A wire network of four cells at flux 3/10 per square

1 · 2 2 · ·
1 1 1 3 3 3
4 1 1 3 3 3

Equal digits mark the unit squares of one cell, and thin wires follow the cells' outlines. With f = 3/10 flux quanta per square, bound the lowest eigenvalue λ of (−i d/ds − a)², where a is the vector potential along a wire and junctions are Kirchhoff. In a superconductor, λ sets the Little–Parks shift of Tc.

Bounds are rounded outwards (lower ones down, upper ones up). Percentages come from the printed bounds.

From the picture's lower left corner, the junctions are at A(2, 2), B(3, 2), C(4, 2), D(0, 1), E(1, 0), F(3, 0). A ring of length P whose flux is δ from an integer costs at least (2πδ/P)². Share out each wire's kinetic energy among rings:

cells enclosed | wires | P | flux | level | share | share×level ≥
1 | AB AD BF DE EF | 12 | 9/5 | π²/900 | 1/10 | 0.0010
2 | AB AC BC | 6 | 3/5 | 4π²/225 | 1/10 | 0.0175
3 | BC BF CF | 10 | 9/5 | π²/625 | 3/10 | 0.0047
4 | DE DE′ | 4 | 3/10 | 9π²/400 | 1/10 | 0.0222
1, 2 | AC AD BC BF DE EF | 16 | 12/5 | π²/400 | 2/5 | 0.0098
1, 3 | AB AD BC CF DE EF | 18 | 18/5 | 4π²/2025 | 1/5 | 0.0038
2, 3 | AB AC BF CF | 14 | 12/5 | 4π²/1225 | 1/5 | 0.0064
1, 2, 3, 4 | AC AD CF DE′ EF | 20 | 9/2 | π²/400 | 3/10 | 0.0074

No wire's shares may exceed 1 in all, and each wire collects share×level from every ring through it. The phase θ is for later.

wire | cells beside it | ℓ | θ = 2πf∫x dy | share used | cost per probability
AB | 1, 2 | 1 | 0 | 3/5 | 0.0010 + 0.0175 + 0.0038 + 0.0064 = 0.0287
AC | 2 | 4 | −6π/5 | 1 | 0.0175 + 0.0098 + 0.0064 + 0.0074 = 0.0411
AD | 1 | 5 | 3π/5 | 1 | 0.0010 + 0.0098 + 0.0038 + 0.0074 = 0.0220
BC | 2, 3 | 1 | 0 | 1 | 0.0175 + 0.0047 + 0.0098 + 0.0038 = 0.0358
BF | 1, 3 | 2 | −18π/5 | 1 | 0.0010 + 0.0047 + 0.0098 + 0.0064 = 0.0219
CF | 3 | 7 | −36π/5 | 1 | 0.0047 + 0.0038 + 0.0064 + 0.0074 = 0.0223
DE | 1, 4 | 2 | −3π/5 | 4/5 | 0.0010 + 0.0222 + 0.0098 + 0.0038 = 0.0368
DE′ | 4 | 2 | 0 | 2/5 | 0.0222 + 0.0074 = 0.0296
EF | 1 | 2 | 0 | 1 | 0.0010 + 0.0098 + 0.0038 + 0.0074 = 0.0220

The cheapest wire bounds the whole, so λ ≥ 0.0219, set by BF. From above, London's trial state has constant modulus. If its phase winds (2, 1, 2, 0) times around the cells, its loop currents 2πj obey Kirchhoff's equations, with lengths as resistances and winding − flux as the source:

12j₁ − j₂ − 2j₃ − 2j₄ = 2 − 9/5
−j₁ + 6j₂ − j₃ = 1 − 3/5
−2j₁ − j₂ + 10j₃ = 2 − 9/5
−2j₁ + 4j₄ = −3/10

Thus j ≈ (0.01694, 0.07463, 0.03085, −0.06653), and Σj×(right side) ≈ 0.05937. Times 4π², over the total length 26, this gives λ ≤ 0.09015. The windings (2, 0, 2, 0) give the next-lowest value, 0.1270.

Solving on each wire gives an exact count. The levels below k² number Σ⌊kℓ/π⌋ plus the negative pivots of the Hermitian matrix with diagonal Σ cot kℓ and off-diagonals −Σexp(iθ)/sin kℓ.

Here every kℓ is below π, so only the pivots count.

k | pivots, A to F | count
0.2594 | 4.64, 6.01, 2.15, 3.37, 3.59, 0.0015 | 0
0.2595 | 4.64, 6.01, 2.15, 3.37, 3.58, −0.0020 | 1

The count gives 0.067288 ≤ λ ≤ 0.067341. The rings reach 33% of that upper bound, and London's exceeds it by 34%.

The three methods at this and other fields:

flux f | rings' bound, best shares | λ | London's bound | windings
1/16 | 0.0203 | 0.0523 to 0.0524 | 0.0643 | (1, 0, 0, 0)
1/8 | 0.0166 | 0.0326 to 0.0327 | 0.0339 | (1, 0, 1, 0)
3/16 | 0.0319 | 0.0536 to 0.0537 | 0.0697 | (1, 0, 1, 0)
1/4 | 0.0457 | 0.0953 to 0.0954 | 0.134 | (2, 1, 1, 0)
3/10 | 0.0230 | 0.067288 to 0.067341 | 0.0902 | (2, 1, 2, 0)
3/8 | 0.0235 | 0.0563 to 0.0564 | 0.105 | (2, 1, 2, 0)
1/2 | 0.0170 | 0.0232 to 0.0233 | 0.105 | (3, 1, 3, 0)